# Bounds from the two-particle reduced Hamiltonian: 4 electrons in 4 orbitals of the cation [B+]1CN1

The cation CH₃BN⁺ (SMILES [B+]1CN1). Bond lengths in Å: B–C 1.50; C–N 1.64; B–N 1.29. We keep 4 electrons in 4 localized RHF/cc-pVDZ orbitals, and freeze the other 16. Filled in the mean field: 1 = σ(B–C–N), 2 = π(B–N). Empty: 3 = π*(B–N), 4 = σ*(C–N).

H = Σ h_pq E_pq + ½ Σ (pq|rs) (E_pq E_rs − δ_qr E_ps), where E_pq = a†_p↑ a_q↑ + a†_p↓ a_q↓. It is defined by these rounded integrals, in units of 10 millihartree, with h_pq = h_qp and (pq|rs) = (qp|rs) = (rs|pq). Any others are zero.
h11 = −254, h22 = −225, h33 = −154, h44 = −170, h14 = 25, h23 = 23
(11|11) = 61, (11|22) = 49, (11|33) = 39, (11|44) = 55, (22|22) = 58, (22|33) = 42, (22|44) = 42, (33|33) = 47, (33|44) = 34, (44|44) = 59
(12|12) = 3, (13|13) = 1, (14|14) = 14, (23|23) = 9, (24|24) = 1, (34|34) = 1
(11|14) = −5, (11|23) = −7, (22|14) = −11, (22|23) = −10, (33|14) = −4, (33|23) = 2, (44|14) = 3, (44|23) = −6
(12|13) = −1, (12|24) = −2, (12|34) = 1, (13|24) = 1, (13|34) = −1, (14|23) = 5, (24|34) = −1

Proved bounds are rounded outwards, and the gaps between them come from the printed numbers. Means, estimates and other approximate numbers below are rounded one at a time, so a list of them can miss its exact total in the last digit, and one that shows as zero may just be small. The bounds and gains that are used to compare choices come from unrounded coefficients, so a proof with rounded ones can differ from them. Choices that are combined are tuned again together, so their gains do not simply add.

The aim is to bound the lowest energy E of 4 electrons from below, with a proof that diagonalizes only a two-particle matrix.

## A trial state

H is small enough to diagonalize numerically, so we use the ground state and its energy to choose a short trial state, allowing up to nine configurations and 36 determinants in all. For an upper bound, mix these configurations, where |2200⟩ means a†_1↑ a†_1↓ a†_2↑ a†_2↓ acting on the vacuum, and so on:
φ1 = |2200⟩
φ2 = |0202⟩
φ3 = |2020⟩
φ4 = |↑↑↓↓⟩ − 2|↑↓↑↓⟩ + |↑↓↓↑⟩ + |↓↑↑↓⟩ − 2|↓↑↓↑⟩ + |↓↓↑↑⟩
The determinant |2200⟩ has the energy −2·254 − 2·225 + 61 + 58 + 4·49 − 2·3 = −649. By the Slater–Condon rules, the lower triangle of ⟨φi|H + 649|φj⟩ is
φ1: 0
φ2: 14, 142
φ3: 9, 0, 95
φ4: 30, 24, 24, 1422
Take ψ = 50 φ1 − 5 φ2 − 4 φ3 − φ4. Then ⟨ψ|H + 649|ψ⟩ = −6676 and ⟨ψ|ψ⟩ = 2553, so E ≤ −649 − 6676/2553 ≤ −651.61.

## Putting every pair in the lowest pair state

Each of N particles belongs to N − 1 pairs, so H is the sum over all pairs of M/(N − 1), where M = h(1) + h(2) + (N − 1) v(1, 2) is Coleman's reduced Hamiltonian for two particles, and v is the repulsion. If M's lowest eigenvalue is m, then M − m is a sum of projectors on pair states, each of which contributes the square of an operator that removes a pair. There are N(N − 1)/2 pairs, so E ≥ N m/2.

Write s12 for the singlet pair state of orbitals 1 and 2, t12 for their triplets, and so on. The diagonal of M is 2 h_pp + (N − 1)(pp|pp) for s_pp, and h_pp + h_qq + (N − 1)((pp|qq) ± (pq|pq)) for s_pq and t_pq. All eigenvalues below include the off-diagonal elements too, and were bounded in exact arithmetic.

With N = 4 electrons, the diagonal is
s11 −325, s12 −323, s13 −288, s14 −217, s22 −276, s23 −226, s24 −266, s33 −167, s34 −219, s44 −163
t12 −341, t13 −294, t14 −301, t23 −280, t24 −272, t34 −225
Its lowest singlet and triplet eigenvalues are at least −336.48 and −342.67, so E ≥ −2·342.67 = −685.34.

The same can be done with the 4 holes. The completely filled state has the energy −395. Holes repel each other as electrons do, and their one-particle matrix is minus the Fock matrix of that state, h′_pq = −h_pq − Σ_r (2 (pq|rr) − (pr|rq)):
h′11 = −75, h′22 = −86, h′33 = −112, h′44 = −135, h′14 = 4, h′23 = 9

With N = 4 holes, the diagonal is
s11 33, s12 −5, s13 −67, s14 −3, s22 2, s23 −45, s24 −92, s33 −83, s34 −142, s44 −93
t12 −23, t13 −73, t14 −87, t23 −99, t24 −98, t34 −148
Its lowest singlet and triplet eigenvalues are at least −146.17 and −149.6, so E ≥ −395 − 2·149.6 = −694.2.

Electrons do better, so go on with electrons. The bound is still about 33.7 below the upper bound.

## Limits on how the pairs can be distributed

From now on let s12 and t12 also stand for the mean numbers of electron pairs in those states, and n1 for the mean number of electrons in orbital 1. Counting pairs gives 3 n1 = 2 s11 + Σ_q (s1q + t1q), over q ≠ 1. The bound lets all 6 pairs sit in one state, which fermions can't do. None of these quantities can be negative:
- 3 − Σ s, summed over all singlet states, which is half the excess of the total spin squared over its least value.
- 1 − n_p + s_pp, 2 − n_p − n_q + 2 s_pq and 6 − 3 n_p − 3 n_q + 2 t_pq, from squaring the operators that add a pair of electrons (the Q condition).
- n_p − 2 s_pp, n_p + s_pq − t_pq and 3 n_p − 3 s_pq − t_pq, from squaring the operators that flip a spin in p, or move a particle from p to q without or with a spin matrix (the G condition).
Subtracting any positive multiples of them from H only lowers it, and changes only the diagonal of M and a constant. Subtracting x s_pq or x t_pq lowers that element by 3x, and subtracting x n_p lowers each element by x for each of its particles in p.

Optimizing all 45 quantities together shows that they could raise the bound to about −664.30 (computed, not proved), and we look for a short proof that comes close to that. We add a few quantities at a time, and stop when the rest would close little of the gap to the upper bound.

## Round 1

The bound so far would be reached by about these numbers of pairs, after sharing out any under 0.1 among the rest:
t12 = 6
They imply n ≈ (2.00, 2.00, 0.00, 0.00), against (1.98, 1.98, 0.02, 0.02) in ψ. By itself a quantity can help only if it is negative for these numbers, and it can be used most heavily if it is nearly zero in ψ. Each table has a selection of the quantities not yet subtracted. Of those that are clearly negative, it has up to seven that are most negative compared with their effect on M, and any with Σ s. Of those that are clearly positive, it has the one that is smallest in ψ. The last column is what each quantity would add alone, with the best multiples (computed, not proved).

| quantity | for these numbers | in ψ | gain |
| --- | --- | --- | --- |
| 3 − Σ s | 3.00 | 0.00 | 0.0 |
| 1 − n1 + s11 | −1.00 | 0.01 | 3.1 |
| 1 − n2 + s22 | −1.00 | 0.01 | 5.9 |
| 2 − n1 − n2 + 2 s12 | −2.00 | 0.01 | 4.6 |
| n1 + s12 − t12 | −4.00 | 0.02 | 6.3 |
| n2 + s12 − t12 | −4.00 | 0.03 | 9.2 |

Optimizing these together, and leaving out those that add little, leads us to subtract
11(3 − Σ s) + 22.5(1 − n2 + s22) + 8.3(n2 + s12 − t12)

This leaves the constant 55.5 to pay, and the diagonal of M becomes
s11 −292, s12 −300.7, s13 −255, s14 −184, s22 −282.1, s23 −178.8, s24 −218.8, s33 −134, s34 −186, s44 −130
t12 −301.9, t13 −294, t14 −301, t23 −265.8, t24 −257.8, t34 −225
Its lowest singlet and triplet eigenvalues are at least −305.77 and −305.69, so E ≥ −2·305.77 − 55.5 = −667.04.

## Round 2

The bound so far would be reached by about these numbers of pairs, after sharing out any under 0.1 among the rest:
s11 = 1.65, s12 = 0.98, s22 = 0.34, t12 = 2.37, t13 = 0.66
They imply n ≈ (2.44, 1.34, 0.22, 0.00).

| quantity | for these numbers | in ψ | gain |
| --- | --- | --- | --- |
| n1 − 2 s11 | −0.86 | 0.00 | 2.2 |
| 3 n2 − 3 s12 − t12 | −1.28 | 0.06 | 2.1 |
| 2 − n1 − n3 + 2 s13 | −0.66 | 0.02 | 2.3 |
| 6 − 3 n1 − 3 n3 + 2 t13 | −0.65 | 0.07 | 1.3 |
| n3 + s13 − t13 | −0.44 | 0.00 | 1.6 |
| 2 − n1 − n4 + 2 s14 | −0.44 | 0.01 | 2.1 |
| 6 − 3 n1 − 3 n4 + 2 t14 | −1.31 | 0.00 | 2.6 |
| 6 − 3 n2 − 3 n3 + 2 t23 | 1.31 | 0.00 | 0.0 |

Optimizing these together with the ones subtracted earlier, and leaving out those that add little, leads us to subtract, in all,
12.4(1 − n2 + s22) + 2.3(n2 + s12 − t12) + 5.3(6 − 3 n1 − 3 n4 + 2 t14)

This leaves the constant 44.2 to pay, and the diagonal of M becomes
s11 −293.2, s12 −303.9, s13 −272.1, s14 −185.2, s22 −293, s23 −215.9, s24 −240, s33 −167, s34 −203.1, s44 −131.2
t12 −308.1, t13 −278.1, t14 −301, t23 −269.9, t24 −246, t34 −209.1
Its lowest singlet and triplet eigenvalues are at least −310.08 and −310.14, so E ≥ −2·310.14 − 44.2 = −664.48.

## Where the slack is

As we saw, all the quantities together give about −664.30. They only change the diagonal of M. The full D, Q and G conditions, whose squares also mix different orbitals, would give about −651.89 with the same limit on the spin (both computed, not proved).

The lower bound is at most 12.87 below the upper bound. Evaluating each nonnegative part in ψ shows where that slack lies.

| part | slack |
| --- | --- |
| 12.4(1 − n2 + s22) | 0.08 |
| 2.3(n2 + s12 − t12) | 0.06 |
| 5.3(6 − 3 n1 − 3 n4 + 2 t14) | 0.01 |
| the pairs above the lowest eigenvalue of M | 12.71 |
| rounding of the total and of the rows above | 0.01 |

## Result

So −664.48 ≤ E ≤ −651.61 is proved for this Hamiltonian. The window is 12.87 wide (about 129 millihartree). Diagonalizing in floating point gives E ≈ −651.80, which isn't part of the proof.

# The same method for one B–N π bond and one C–N σ bond of the cation [B+]1CN1 with its B–C bond stretched to 1.90 Å

The cation CH₃BN⁺ (SMILES [B+]1CN1), with its B–C bond stretched from 1.50 to 1.90 Å. Bond lengths in Å: C–N 1.52; B–N 1.32. We keep 4 electrons in 4 localized RHF/cc-pVDZ orbitals, and freeze the other 16. Filled in the mean field: 1 = σ(C–N), 2 = π(B–N). Empty: 3 = π*(B–N), 4 = σ*(C–N).

H = Σ h_pq E_pq + ½ Σ (pq|rs) (E_pq E_rs − δ_qr E_ps), where E_pq = a†_p↑ a_q↑ + a†_p↓ a_q↓. It is defined by these rounded integrals, in units of 10 millihartree, with h_pq = h_qp and (pq|rs) = (qp|rs) = (rs|pq). Any others are zero.
h11 = −277, h22 = −228, h33 = −148, h44 = −183, h14 = 25, h23 = 27
(11|11) = 70, (11|22) = 50, (11|33) = 36, (11|44) = 63, (22|22) = 58, (22|33) = 41, (22|44) = 47, (33|33) = 46, (33|44) = 34, (44|44) = 63
(12|12) = 3, (13|13) = 1, (14|14) = 16, (23|23) = 9, (24|24) = 2, (34|34) = 1
(11|14) = −3, (11|23) = −9, (22|14) = −12, (22|23) = −10, (33|14) = −5, (33|23) = 2, (44|23) = −9
(12|13) = −1, (12|24) = −2, (12|34) = 1, (13|24) = 1, (13|34) = −1, (14|23) = 5, (24|34) = −1

The aim is to bound the lowest energy E of 4 electrons from below, with a proof that diagonalizes only a two-particle matrix.

## A trial state

H is small enough to diagonalize numerically, so we use the ground state and its energy to choose a short trial state, allowing up to nine configurations and 36 determinants in all. For an upper bound, mix these configurations, where |2200⟩ means a†_1↑ a†_1↓ a†_2↑ a†_2↓ acting on the vacuum, and so on:
φ1 = |2200⟩
φ2 = |0202⟩
φ3 = |2020⟩
φ4 = |↑↑↓↓⟩ − 2|↑↓↑↓⟩ + |↑↓↓↑⟩ + |↓↑↑↓⟩ − 2|↓↑↓↑⟩ + |↓↓↑↑⟩
The determinant |2200⟩ has the energy −2·277 − 2·228 + 70 + 58 + 4·50 − 2·3 = −688. By the Slater–Condon rules, the lower triangle of ⟨φi|H + 688|φj⟩ is
φ1: 0
φ2: 16, 171
φ3: 9, 0, 96
φ4: 30, 24, 24, 1614
Take ψ = 50 φ1 − 4 φ2 − 4 φ3 − φ4. Then ⟨ψ|H + 688|ψ⟩ = −6730 and ⟨ψ|ψ⟩ = 2544, so E ≤ −688 − 6730/2544 ≤ −690.64.

## Putting every pair in the lowest pair state

All eigenvalues below include the off-diagonal elements too, and were bounded in exact arithmetic.

With N = 4 electrons, the diagonal is
s11 −344, s12 −346, s13 −314, s14 −223, s22 −282, s23 −226, s24 −264, s33 −158, s34 −226, s44 −177
t12 −364, t13 −320, t14 −319, t23 −280, t24 −276, t34 −232
Its lowest singlet and triplet eigenvalues are at least −359.06 and −365.54, so E ≥ −2·365.54 = −731.08.

The same can be done with the 4 holes. The completely filled state has the energy −415. Holes repel each other as electrons do, and their one-particle matrix is minus the Fock matrix of that state, h′_pq = −h_pq − Σ_r (2 (pq|rr) − (pr|rq)):
h′11 = −71, h′22 = −92, h′33 = −109, h′44 = −149, h′14 = 9, h′23 = 15

With N = 4 holes, the diagonal is
s11 68, s12 −4, s13 −69, s14 17, s22 −10, s23 −51, s24 −94, s33 −80, s34 −153, s44 −109
t12 −22, t13 −75, t14 −79, t23 −105, t24 −106, t34 −159
Its lowest singlet and triplet eigenvalues are at least −157.54 and −161.04, so E ≥ −415 − 2·161.04 = −737.08.

Electrons do better, so go on with electrons. The bound is still about 40.4 below the upper bound.

## Limits on how the pairs can be distributed

From now on let s12 and t12 also stand for the mean numbers of electron pairs in those states, and n1 for the mean number of electrons in orbital 1. Counting pairs gives 3 n1 = 2 s11 + Σ_q (s1q + t1q), over q ≠ 1. None of these quantities can be negative:
- 3 − Σ s, summed over all singlet states, which is half the excess of the total spin squared over its least value.
- 1 − n_p + s_pp, 2 − n_p − n_q + 2 s_pq and 6 − 3 n_p − 3 n_q + 2 t_pq, from squaring the operators that add a pair of electrons (the Q condition).
- n_p − 2 s_pp, n_p + s_pq − t_pq and 3 n_p − 3 s_pq − t_pq, from squaring the operators that flip a spin in p, or move a particle from p to q without or with a spin matrix (the G condition).
Subtracting x s_pq or x t_pq lowers that element by 3x, and subtracting x n_p lowers each element by x for each of its particles in p.

Optimizing all 45 quantities together shows that they could raise the bound to about −703.51 (computed, not proved), and we look for a short proof that comes close to that.

## Round 1

The bound so far would be reached by about these numbers of pairs, after sharing out any under 0.1 among the rest:
t12 = 6
They imply n ≈ (2.00, 2.00, 0.00, 0.00), against (1.98, 1.98, 0.02, 0.02) in ψ. The last column is what each quantity would add alone, with the best multiples (computed, not proved).

| quantity | for these numbers | in ψ | gain |
| --- | --- | --- | --- |
| 3 − Σ s | 3.00 | 0.00 | 0.0 |
| 1 − n1 + s11 | −1.00 | 0.01 | 3.3 |
| 1 − n2 + s22 | −1.00 | 0.01 | 6.3 |
| 2 − n1 − n2 + 2 s12 | −2.00 | 0.01 | 4.7 |
| n1 + s12 − t12 | −4.00 | 0.02 | 6.7 |
| n2 + s12 − t12 | −4.00 | 0.02 | 9.4 |

Optimizing these together, and leaving out those that add little, leads us to subtract
10.9(3 − Σ s) + 23.8(1 − n2 + s22) + 8.2(n2 + s12 − t12)

This leaves the constant 56.5 to pay, and the diagonal of M becomes
s11 −311.3, s12 −322.3, s13 −281.3, s14 −190.3, s22 −289.5, s23 −177.7, s24 −215.7, s33 −125.3, s34 −193.3, s44 −144.3
t12 −323.8, t13 −320, t14 −319, t23 −264.4, t24 −260.4, t34 −232
Its lowest singlet and triplet eigenvalues are at least −327.28 and −327.27, so E ≥ −2·327.28 − 56.5 = −711.06.

## Round 2

The bound so far would be reached by about these numbers of pairs, after sharing out any under 0.1 among the rest:
s11 = 1.9, s12 = 1.01, t12 = 2.17, t13 = 0.92
They imply n ≈ (2.63, 1.06, 0.31, 0.00).

| quantity | for these numbers | in ψ | gain |
| --- | --- | --- | --- |
| n1 − 2 s11 | −1.17 | 0.00 | 5.9 |
| 3 n2 − 3 s12 − t12 | −2.02 | 0.04 | 6.1 |
| 2 − n1 − n3 + 2 s13 | −0.94 | 0.01 | 4.8 |
| 6 − 3 n1 − 3 n3 + 2 t13 | −0.98 | 0.05 | 3.1 |
| n3 + s13 − t13 | −0.61 | 0.00 | 2.9 |
| 2 − n1 − n4 + 2 s14 | −0.63 | 0.01 | 4.7 |
| 6 − 3 n1 − 3 n4 + 2 t14 | −1.90 | 0.00 | 7.4 |
| 6 − 3 n2 − 3 n3 + 2 t23 | 1.90 | 0.00 | 0.0 |

Optimizing these together with the ones subtracted earlier, and leaving out those that add little, leads us to subtract, in all,
18.8(1 − n2 + s22) + 2.4(n2 + s12 − t12) + 7.7(6 − 3 n1 − 3 n4 + 2 t14)

This leaves the constant 65 to pay, and the diagonal of M becomes
s11 −297.8, s12 −313.7, s13 −290.9, s14 −176.8, s22 −305.6, s23 −209.6, s24 −224.5, s33 −158, s34 −202.9, s44 −130.8
t12 −317.3, t13 −296.9, t14 −319, t23 −263.6, t24 −236.5, t34 −208.9
Its lowest singlet and triplet eigenvalues are at least −319.4 and −319.24, so E ≥ −2·319.4 − 65 = −703.8.

## Where the slack is

As we saw, all the quantities together give about −703.51. They only change the diagonal of M. The full D, Q and G conditions, whose squares also mix different orbitals, would give about −690.95 with the same limit on the spin (both computed, not proved).

The lower bound is at most 13.16 below the upper bound.

| part | slack |
| --- | --- |
| 18.8(1 − n2 + s22) | 0.12 |
| 2.4(n2 + s12 − t12) | 0.05 |
| 7.7(6 − 3 n1 − 3 n4 + 2 t14) | 0.02 |
| the pairs above the lowest eigenvalue of M | 12.97 |

## Result

So −703.80 ≤ E ≤ −690.64 is proved for this Hamiltonian. The window is 13.16 wide (about 132 millihartree). Diagonalizing in floating point gives E ≈ −690.86, which isn't part of the proof.